TM gap above band 3 of a centred rectangular photonic crystal of round rods, with plane group c2mm

Light in the plane of an infinite crystal obeys −∇²E = (2πν)² εE, for the field perpendicular to the plane, where ν is 1 over the vacuum wavelength. The cell is spanned by perpendicular vectors of lengths 1 and 1.25, with the extra translation (1/2, 1/2). With centres in fractional coordinates, ε = 12 in discs of radius 0.12 centred at (0, 0.35) and (0, 0.65); ε = 12 in a disc of radius 0.08 centred at (0, 0); and ε = 1 elsewhere. Bound max ν₃(k) and min ν₄(k) over the Brillouin zone.

Bounds, including that on |k|, are rounded outwards (lower ones down, upper ones up). So are the percentages that bound gap/midgap, which come from the printed bounds on ν.

Wave vectors are listed in the reciprocal basis, so exp(2πi G·r) is periodic for integers G = (h, j) with h + j even, and |G|² = h² + 0.64j². The discs fill f = 4×π×0.12²/1.25 ≈ 0.14476 and 2×π×0.08²/1.25 ≈ 0.03217 of the cell. So ε has mean 2.946 and Fourier coefficients 11 × Σ f F S, where F = 2J₁(x)/x at x = 2π|G| × radius, and S is the mean of exp(−2πi G·r) over the centres. These are the first few, with each entry calculated from unrounded values:

G | G² | x | F | S | coefficient
(1, 1) | 1.64 | 0.97, 0.64 | 0.888, 0.949 | −0.588, 1 | −0.495
(0, 2) | 2.56 | 1.21, 0.80 | 0.829, 0.921 | −0.309, 1 | −0.082
(2, 0) | 4 | 1.51, 1.01 | 0.741, 0.879 | 1, 1 | 1.492
(2, 2) | 6.56 | 1.93, 1.29 | 0.601, 0.807 | −0.309, 1 | −0.010
(1, 3) | 6.76 | 1.96, 1.31 | 0.591, 0.801 | 0.951, 1 | 1.178
(3, 1) | 9.64 | 2.34, 1.56 | 0.455, 0.725 | −0.588, 1 | −0.169
(0, 4) | 10.24 | 2.41, 1.61 | 0.429, 0.710 | −0.809, 1 | −0.301

Write [g] for a function's matrix in the kept plane waves. Ritz's method, with [ε], gives upper bounds. By Cauchy–Schwarz, multiplication by a positive g is at least the operator that is [1/g]⁻¹ on those waves and 0 on the rest. Apply that to g = c − ε, with a constant c > 12. The omitted waves then decouple and see ε = c. So replacing [ε] by c − [1/g]⁻¹ gives lower bounds, so long as each omitted wave has |k + G|² ≥ cν².

Symmetry and time reversal leave 1/4 of the zone, a quadrilateral with corners Γ = (0, 0), (0, 1), (41/50, 0) and (9/50, 1). There |k| ≤ 0.820, so c = (least omitted |G| − 0.820)²/0.92², rounded down, serves up to ν = 0.92. Where a coarse search puts the edges:

waves | next G² | c | ν₃ at (0, 1/4) | ν₄ at (0, 1) | time
17 | 9.64 | 6.16 | ≤ 0.614, no lower bound | ≤ 0.808, no lower bound | 4 ms
41 | 23.04 | 18.7 | [0.548, 0.586] | [0.693, 0.763] | 10 ms
131 | 66.56 | 63.6 | [0.5781, 0.5825] | [0.7430, 0.7496] | 47 ms
349 | 179.84 | 187 | [0.58134, 0.58213] | [0.7473, 0.7486] | 0.4 s

With 349 waves, the symmetry points and corners have:

k | vacuum ν² | ν₃ | ν₄
Γ | 0, 41/25 (×4) | [0.576, 0.578] | [0.855, 0.858]
(1/2, 1/2) | 0.41 (×2), 1.69 (×2) | [0.563, 0.565] | [0.826, 0.829]
(0, 1) | 16/25 (×2), 1 (×2) | [0.512, 0.514] | [0.747, 0.749]
(41/50, 0) | 0.67 (×3), 1.39 | [0.500, 0.502] | [0.769, 0.771]

The quadratic form is convex in k. So on a triangle, the top Ritz value in the centre's three lowest states is greatest at a corner, and bounds ν₃ from above. Five triangles give ν₃ ≤ 0.6466:

corners | its ν there
Γ, (0, 1), (9/100, 1/2) | 0.6420, 0.5674, 0.5742
Γ, (1/2, 1/2), (9/100, 1/2) | 0.6180, 0.5808, 0.5876
Γ, (41/50, 0), (1/2, 1/2) | 0.6466, 0.5333, 0.5963
(9/100, 1/2), (0, 1), (9/50, 1) | 0.6038, 0.5225, 0.5101
(9/100, 1/2), (1/2, 1/2), (9/50, 1) | 0.5867, 0.5916, 0.5257

For ν₄, take the lower-bound form, replace it by its tangent in k at the centre, and add a large penalty, of rank three, on its own three lowest states there. The least eigenvalue is then at most ν₄², and concave in k, so it's least at a corner. Five triangles give ν₄ ≥ 0.7234, as the worst cell keeps the better bound that the same test gave on a larger cell, from which it was cut:

corners | its ν there | bound kept from a larger cell
Γ, (0, 1), (9/100, 1/2) | 0.8057, 0.6972, 0.7885 | 0.7234 on Γ, (0, 1), (9/50, 1)
Γ, (41/100, 0), (1/2, 1/2) | 0.8246, 0.8364, 0.7973 | –
Γ, (1/2, 1/2), (9/50, 1) | 0.7989, 0.8114, 0.7255 | –
(9/100, 1/2), (0, 1), (9/50, 1) | 0.7736, 0.7353, 0.7585 | –
(41/100, 0), (41/50, 0), (1/2, 1/2) | 0.8354, 0.7436, 0.7928 | –

Now bisect the worst cell repeatedly, each half keeping its parent's bound if that is better.

triangles | max ν₃ ≤ | min ν₄ ≥ | gap/midgap ≥ | time
2 + 2 | 0.7025 | 0.6764 | not proved | 0.2 s
5 + 5 | 0.6466 | 0.7234 | 11.2% | 0.6 s
20 + 20 | 0.5887 | 0.7460 | 23.5% | 2.5 s
80 + 80 | 0.5827 | 0.7473 | 24.7% | 10 s

So 0.5827 < ν < 0.7473 has no TM mode. Conversely ν₃ ≥ 0.5817 at (0, 5/16) and ν₄ ≤ 0.7486 at (0, 1), which encloses both edges and limits the ratio to 25.1%. Before rounding, the cutoff's uncertainty in those two levels makes up nearly all of the enclosures' combined width. Those two Ritz states hold 90% and 62% of their electric energy where ε = 12.

TE modes fill this gap: band 2 runs from below 0.561 at (1/2, 1/2) to above 0.841 at Γ.

With 143 waves and other sizes:

radius | max ν₃ | min ν₄
0.105, 0.065 | [0.637, 0.645] | [0.816, 0.826]
0.115, 0.075 | [0.594, 0.602] | [0.765, 0.775]
0.125, 0.085 | [0.560, 0.567] | [0.716, 0.725]
0.135, 0.095 | [0.531, 0.538] | [0.671, 0.679]

Raising ε anywhere lowers every frequency, so 0.645 < ν < 0.671 stays free of TM modes even if each radius errs independently by up to 0.015.